The electric field gradient at Al in HAlF from energy bounds alone

HAlF lies in the yz plane, with z pointing from Al to F and H on the +y side. It has Al–H = 1.61 Å, Al–F = 1.67 Å and ∠HAlF = 116°. Ĥ is the Coulomb Hamiltonian of 9 electrons (14 more are frozen) in 8 orbitals: 7a′² 8a′² 2a″² 9a′² 10a′¹ of Hartree–Fock (ROHF) in cc-pVDZ, and the 3 virtual combinations closest to the STO-3G space. Its rounded integrals define a finite-basis problem, not the continuum one. Energies are in mEh, with totals counted from E(ROHF) = −341.970 Eh. The spin-averaged Fock levels are 7a′ −661 (84% on F), 8a′ −611 (95% on F), 2a″ −606 (96% on F), 9a′ −490 (58% on H), 10a′ −140 (88% on Al), 3a″ 192 (96% on Al), 11a′ 413 (76% on Al) and 12a′ 490 (73% on Al). Percentages are uncertified weights of orbitals on atoms and, below, of vectors in excitations i → a of the ROHF determinant (only the largest are listed).

ψ is the lowest of 1204 ²A′ states (in Cs), and A is the electric field gradient at Al, Σq(3x² − r²)/r⁵ over all other charges q, about that nucleus (in a.u.). Operators are projected on these states. Enclose ⟨A⟩ in ψ from the concavity of the lowest energy of Ĥ + λA, using a sharp floor under the second level and these trial states, found anew at each λ in fixed orbitals: configuration interaction with at most a given number of unpaired electrons, the seniority. Bounds are rounded outwards. Widths are taken from the printed bounds; other table entries, intermediate steps and diagnostics use unrounded values.

As exceptions, the worked example's bounds on ⟨A⟩, its δ, each λ* and ratios quoted in the text come from the printed numbers. The Ritz bound U is rounded up, and Temple's L down.

Shell by shell, ROHF gives −0.0913 (nuclei and frozen electrons) + 2×0.1136 (7a′) + 2×0.0568 (8a′) − 2×0.0231 (2a″) + 2×0.1876 (9a′) + 0.2993 (10a′) ≈ 0.878. A's spectrum lies between A₋ = −4.41 and A₊ = 4.66. With ψ as a trial state, the lowest ²A′ level of Ĥ + λ(A − 0.9) obeys E₀(λ) ≤ E₀(0) + λ(⟨A⟩ − 0.9). So ⟨A⟩ is enclosed by a Ritz bound U ≥ E₀(0) and Temple's L = E − σ²/(β − E) ≤ E₀(±λ), where E and σ are a trial state's mean energy and spread. β is the second level (at λ = 0, 81% 9a′ → 10a′) rounded down, and is proved by an untimed Cholesky factorization after lifting the lowest state. λ is in mEh per a.u.

Seniority 3 (730 functions) has U = −19.9. At λ = 50, L = −27.19 − 97.977²/(184 + 27.19) ≈ −72.7, so ⟨A⟩ ≥ 0.9 + (−72.7 + 19.9)/50 ≈ −0.2. At λ = −100, L = −32.43 − 90.403²/(214 + 32.43) ≈ −65.6, so ⟨A⟩ ≤ 0.9 + (−19.9 + 65.6)/100 ≈ 1.4.
λ | E | σ | β | L | ⟨A⟩
−500 | −400.5 | 248 | −233 | −767.0 | ≤ 2.4
−200 | −77.1 | 107 | 188 | −120.1 | ≤ 1.5
−100 | −32.4 | 90.4 | 214 | −65.6 | ≤ 1.4
−50 | −22.1 | 87.8 | 214 | −54.8 | ≤ 1.6
−20 | −19.8 | 88.2 | 210 | −53.7 | ≤ 2.6
0 | −20.0 | 89.5 | 206 | −55.5 | –
10 | −20.6 | 90.5 | 203 | −57.3 | ≥ −2.9
20 | −21.6 | 91.8 | 199 | −59.9 | ≥ −1.1
50 | −27.2 | 98.0 | 184 | −72.7 | ≥ −0.2
100 | −47.8 | 117 | 91 | −146.8 | ≥ −0.4
200 | −395.4 | 53.1 | −320 | −432.8 | ≥ −1.2

Summed over excited states, the uncertified curvature −E₀″(0) is χ = 2×0.472²/423 (52% 10a′ → 11a′) + 2×0.313²/451 (61% 2a″ → 3a″) + 2×0.356²/504 (81% 2a″ → 3a″) + 2×0.416²/695 (67% 9a′ → 12a′) + … ≈ 0.00407. If the uncertainty δ = U − L(0) = 35.6 and χ stayed constant, ±λ would give a width of 2δ/λ + χλ, which is least, 1.1, at λ* = √(71.2/0.00407) ≈ 130. At the two best λ, though, E − L is 45 and 33. Of the actual 1.6, rounding aside, about 70% comes from the errors of L, 20% from curvature and the rest from the error of U.

For each trial space, trying round λ in a range set by λ*, the excitation gap and A's spread, and with the width in units of 0.0398, the distance from ROHF's 0.8780 to the uncertified true 0.8382:
trial | dimension | ms each | δ | λ* | best λ tried | lower | upper | width
ROHF | 1 | <0.1 | 150 | 270 | 50, −200 | −2.8 | 2.8 | 140
seniority 1 | 210 | 1 | 83 | 200 | 50, −100 | −1.2 | 2.1 | 83
seniority 3 | 730 | 22 | 36 | 130 | 50, −100 | −0.2 | 1.4 | 40
seniority 5 | 1120 | 95 | 1.1 | 23 | ±20 | 0.73 | 0.93 | 5.0

From seniority 3 to seniority 5, δ shrinks 33-fold and the width 8.0-fold. Every interval contains the ROHF value, 0.878, so the direction of the correlation shift is not decided. ⟨A⟩ is positive, as seniority 5 is the first to prove. Of the uncertified shift, −0.0398, changes of occupation (chiefly 7a′ −0.009, 9a′ −0.026, 3a″ +0.011, 11a′ +0.016 and 12a′ +0.014) supply −0.0040. The other −0.0358 is off-diagonal, A_pq times the density matrix, with its largest terms from 2a″–3a″ (2×0.316×(−0.0325) ≈ −0.021), 10a′–11a′ (2×0.406×(−0.0180) ≈ −0.015) and 7a′–11a′ (2×0.200×0.0195 ≈ 0.0078).

Varying Al–F, with new orbitals but λ kept near its best value above, seniority 5 gives:
Al–F | ROHF value | β − U | δ | λ | lower | upper
1.50 Å | 0.977 | 235 | 0.99 | ±20 | 0.83 | 1.03
1.67 Å | 0.878 | 231 | 1.1 | ±20 | 0.73 | 0.93
2.00 Å | 0.765 | 215 | 0.81 | ±20 | 0.64 | 0.81
2.30 Å | 0.706 | 166 | 0.53 | ±20 | 0.61 | 0.74
2.70 Å | 0.66 | 104 | 0.26 | ±10 | 0.595 | 0.683